C–H stretches of diazomethane with 3 quanta

In diazomethane (SMILES C=[N+]=[N-]), take 2 C–H bonds that share their C atom, and no other motion. With Δrᵢ a bond's extension and Morse parameters a = 1.9 Å⁻¹, let xᵢ = aᵢΔrᵢ ∈ ℝ, pᵢ = −i∂/∂xᵢ and yᵢ = 1 − exp(−xᵢ). Masses, angles and B3LYP/def2-SVP force constants, rounded, give in cm⁻¹

H = 65.5(p₁² + p₂²) − 5.64p₁p₂ + 40500(y₁² + y₂²) + 30y₁y₂.

With eigenvalues E₀ ≤ E₁ ≤ … counted by multiplicity, enclose the cluster E₆ to E₉, in which the bonds share 3 quanta. All claims are about this model, not about experiment.

Bounds, including derived ones and the highest Ritz value, are rounded outwards (lower ones down, upper ones up), and the fraction paid for each cross term is rounded up. Percentages come from the printed numbers.

Uncoupled, the Morse levels are 3257.453(v + ½) − 65.5(v + ½)². In products of those states the cluster's diagonal energies are 12211.1 for |30⟩, |03⟩; 12473.2 for |21⟩, |12⟩. Moving one quantum gives elements such as ⟨30|H|21⟩ = −105.9 and ⟨21|H|12⟩ = −122.4; for harmonic bonds 1 and 2 with a single quantum it would be −2.82·24.87 + 15/24.87 = −69.5, where 24.87 is √(40500/65.5). The eigenvalues of this block are the usual local-mode estimate, and are not bounds.

To count levels, pay for each cross term out of its two squares (2|ab| ≤ a² + b²). That leaves 0.956 of the pᵢ² terms and 0.999 of the yᵢ² terms, so H is at least a sum of Morse oscillators with levels 3183.390(v + ½) − 62.618(v + ½)². It gives E₆ ≥ 11950.8, which is 197 too low. But it has just 10 states with at most 3 quanta, and the lowest of the others, |04⟩, proves E₁₀ ≥ 14633.2.

That is 2011 above the highest Ritz value in those 10 products, 12622.13, so Temple's inequality, with that Ritz vector's variance, gives E₉ ≥ 12610.26. For the other levels it would divide by spacings inside the cluster. Lehmann's method needs only the outer gap: if (H − λ)(H − 14633.2) is negative on a j-dimensional space, then E_(10−j) > λ. The table gives the distance between Lehmann's and Ritz's bounds before rounding (but with their floating-point margins), for three levels and for the widest in the cluster, which is also given relative to the cluster's spread of 470.

quanta in the basis | functions | E₀ | E₆ | E₉ | widest | widest/spread | time
≤ 3 | 10 | 0.0023 | 7.9 | 12 | 12 | 2.6% | 20 ms
≤ 5 | 21 | 2.0×10⁻⁵ | 1.6 | 0.62 | 1.6 | 0.34% | 20 ms
≤ 7 | 36 | 6.1×10⁻⁷ | 0.026 | 0.015 | 0.026 | 0.0055% | 30 ms
≤ 9 | 55 | 1.9×10⁻⁷ | 0.00064 | 0.00050 | 0.00078 | 0.00017% | 30 ms

The best enclosures are 3223.96751 ≤ E₀ ≤ 3223.96752 and the following. The last column is the Ritz state's weight on products with all quanta in one bond, uncertified.

level | enclosure | block's eigenvalue | which is | weight
E₆ | [12147.5464, 12147.5472] | 12150.31 | too high | 0.77
E₇ | [12183.2173, 12183.2182] | 12186.19 | too high | 0.94
E₈ | [12408.0463, 12408.0472] | 12411.48 | too high | 0.23
E₉ | [12617.8736, 12617.8742] | 12620.80 | too high | 0.06

The same calculation encloses the lower clusters. The lowest 2 levels of a cluster span [130.75, 130.76] with 1 quantum, [81.409, 81.410] with 2 and [35.670, 35.672] with 3. So for these C–H bonds the span provably shrinks from 1 to 3 quanta.

Gaps and ratios use the printed bounds unless stated. Intermediate decimals and uncertified values are each rounded from full precision.